5 to 30 fermions held together by springs and a Gaussian core in two dimensions

N identical fermions move in the two-dimensional continuum at zero total momentum, with H = Σpᵢ²/2m + Σv(rᵢⱼ) over all pairs and v(r) = r² + 2 exp(−(r/0.5)²). Units are ħ = m = 1. They have two spin states. Bound the bottom E of the spectrum when these hold 3 + 2, 3 + 3, 6 + 6 or 15 + 15 particles.

Bounds are rounded outwards (lower ones down, upper ones up), with each boson energy in the summary rounded up. Gaps come from the printed numbers.

Pairs. At zero total momentum H is the sum over pairs of ap² + v with a = 2/N (Hall–Post), so an even pair is above that operator's lowest even level, and an odd pair above its lowest odd one. Even pairs outnumber odd ones by at most Σ(column − row) over the Young diagram whose columns are the spin populations.
Stars. H is also half the sum, over each choice of a central particle, of the others moving independently around it in ap² + v with a = 1/(N − 1) (Lévy-Leblond). They must fill its levels by Pauli's rule. Let Fₙ be the sum of the lowest n states; labels such as 1p count the levels within a partial wave. A spin state with n particles then contributes [(N − n)Fₙ + nFₙ₋₁]/2.
Upper bounds come from determinants of oscillator orbitals, the lowest being exp(−r²/2s), filled in the order x, y, xx, xy, …. With Q quanta, their internal kinetic energy is (Q + (N − 1))/2s, and their potential energy is a sum of Talmi integrals Iₖ, the means of v in the densities r²ᵏ exp(−r²/2s). As v is convex in r², any tangent α + λr² lies below it, and that solvable problem bounds E from the same side (envelope theory).

N = 3 + 2. At a = 2/5 the even and odd levels are at least 1.744 and 2.673. The diagram gives −2, so at least 6 of the 10 pairs are odd, and E ≥ 4 × 1.744 + 6 × 2.673 ≥ 23.01. At a = 1/4 the lowest states are at or above 1.541 (1s) and 2.191 (1p ×2), so E ≥ F₃ + 3 F₂ + F₁ = 1 × 5.923 + 3 × 3.732 + 1 × 1.541 ≥ 18.66. The determinant has Q = 3 and ⟨H⟩ = 3.5/s + (7/2)I₀ + (11/2)I₁ + I₂. At s = 0.354, I₀, I₁, … ≈ 1.230, 1.552, 2.160, so ⟨H⟩ ≈ 9.89 + 15.00 and E ≤ 24.89. The tangent at r = 1.08 has α ≈ 0.1067 and λ ≈ 0.9247, so E ≥ 10α + 7√(10λ) ≥ 22.35.

N = 3 + 3. At a = 1/3 the even and odd levels are at least 1.658 and 2.471. The diagram gives −3, so at least 9 of the 15 pairs are odd, and E ≥ 6 × 1.658 + 9 × 2.471 ≥ 32.18. At a = 1/5 the lowest states are at or above 1.463 (1s) and 2.006 (1p ×2), so E ≥ 3 F₃ + 3 F₂ = 3 × 5.475 + 3 × 3.469 ≥ 26.83. The determinant has Q = 4 and ⟨H⟩ = 4.5/s + 5I₀ + 8I₁ + 2I₂. At s = 0.328, I₀, I₁, … ≈ 1.2079, 1.4643, 2.0100, so ⟨H⟩ ≈ 13.720 + 21.774 and E ≤ 35.50. The tangent at r = 1.05 has α ≈ 0.1315 and λ ≈ 0.9028, so E ≥ 15α + 9√(12λ) ≥ 31.59.

N = 6 + 6. At a = 1/6 the even and odd levels are at least 1.407 and 1.872. The diagram gives −24, so at least 45 of the 66 pairs are odd, and E ≥ 21 × 1.407 + 45 × 1.872 ≥ 113.7. At a = 1/11 the lowest states are at or above 1.260 (1s), 1.524 (1p ×2), 1.963 (1d ×2) and 2.315 (2s), so E ≥ 6 F₆ + 6 F₅ = 6 × 10.549 + 6 × 8.234 ≥ 112.6. The determinant has Q = 16 and ⟨H⟩ = 13.5/s + 14I₀ + 38I₁ − 10I₂ + 18I₃ + 6I₄. At s = 0.234, I₀, I₁, … ≈ 1.1644, 1.1785, 1.4884, 1.9014, 2.3502, so ⟨H⟩ ≈ 57.69 + 94.53 and E ≤ 152.3. The tangent at r = 1.03 has α ≈ 0.1506 and λ ≈ 0.8852, so E ≥ 66α + 27√(24λ) ≥ 134.3.

N = 15 + 15. At a = 1/15 the even and odd levels are at least 1.201 and 1.392. The diagram gives −195, so at least 315 of the 435 pairs are odd, and E ≥ 120 × 1.201 + 315 × 1.392 ≥ 582.6. At a = 1/29 the lowest states are at or above 1.099 (1s), 1.190 (1p ×2), 1.390 (1d ×2), 1.655 (1f ×2), 1.744 (2s), 1.908 (2p ×2), 1.960 (1g ×2), 2.146 (2d ×2) and 2.290 (1h ×2), so E ≥ 15 F₁₅ + 15 F₁₄ = 15 × 25.631 + 15 × 23.341 ≥ 734.5. The determinant has Q = 80 and ⟨H⟩ = 54.5/s + ⟨V⟩. At s = 0.149, ⟨H⟩ ≈ 365.7718 + 621.0285 and E ≤ 986.9. The tangent at r = 1.02 has α ≈ 0.1609 and λ ≈ 0.8753, so E ≥ 435α + 109√(60λ) ≥ 859.9.

Summary. The first bound puts every pair in the even level. The gap is between the best lower bound and the upper one, relative to the trial state's kinetic energy.
N | no Pauli rule | parity | stars | envelope | upper bound | gap
3 + 2 | 17.44 | 23.01 | 18.66 | 22.35 | 24.89 | 19% (parity)
3 + 3 | 24.87 | 32.18 | 26.83 | 31.59 | 35.50 | 24% (parity)
6 + 6 | 92.8 | 113.7 | 112.6 | 134.3 | 152.3 | 31% (envelope)
15 + 15 | 522.4 | 582.6 | 734.5 | 859.9 | 986.9 | 35% (envelope)
Subtracting the energy of a Gaussian state of as many bosons proves that antisymmetry costs at least 23.01 − 17.75 = 5.26 for N = 5, 32.18 − 25.40 = 6.78 for N = 6, 134.3 − 96.5 = 37.8 for N = 12 and 859.9 − 563.9 = 296.0 for N = 30.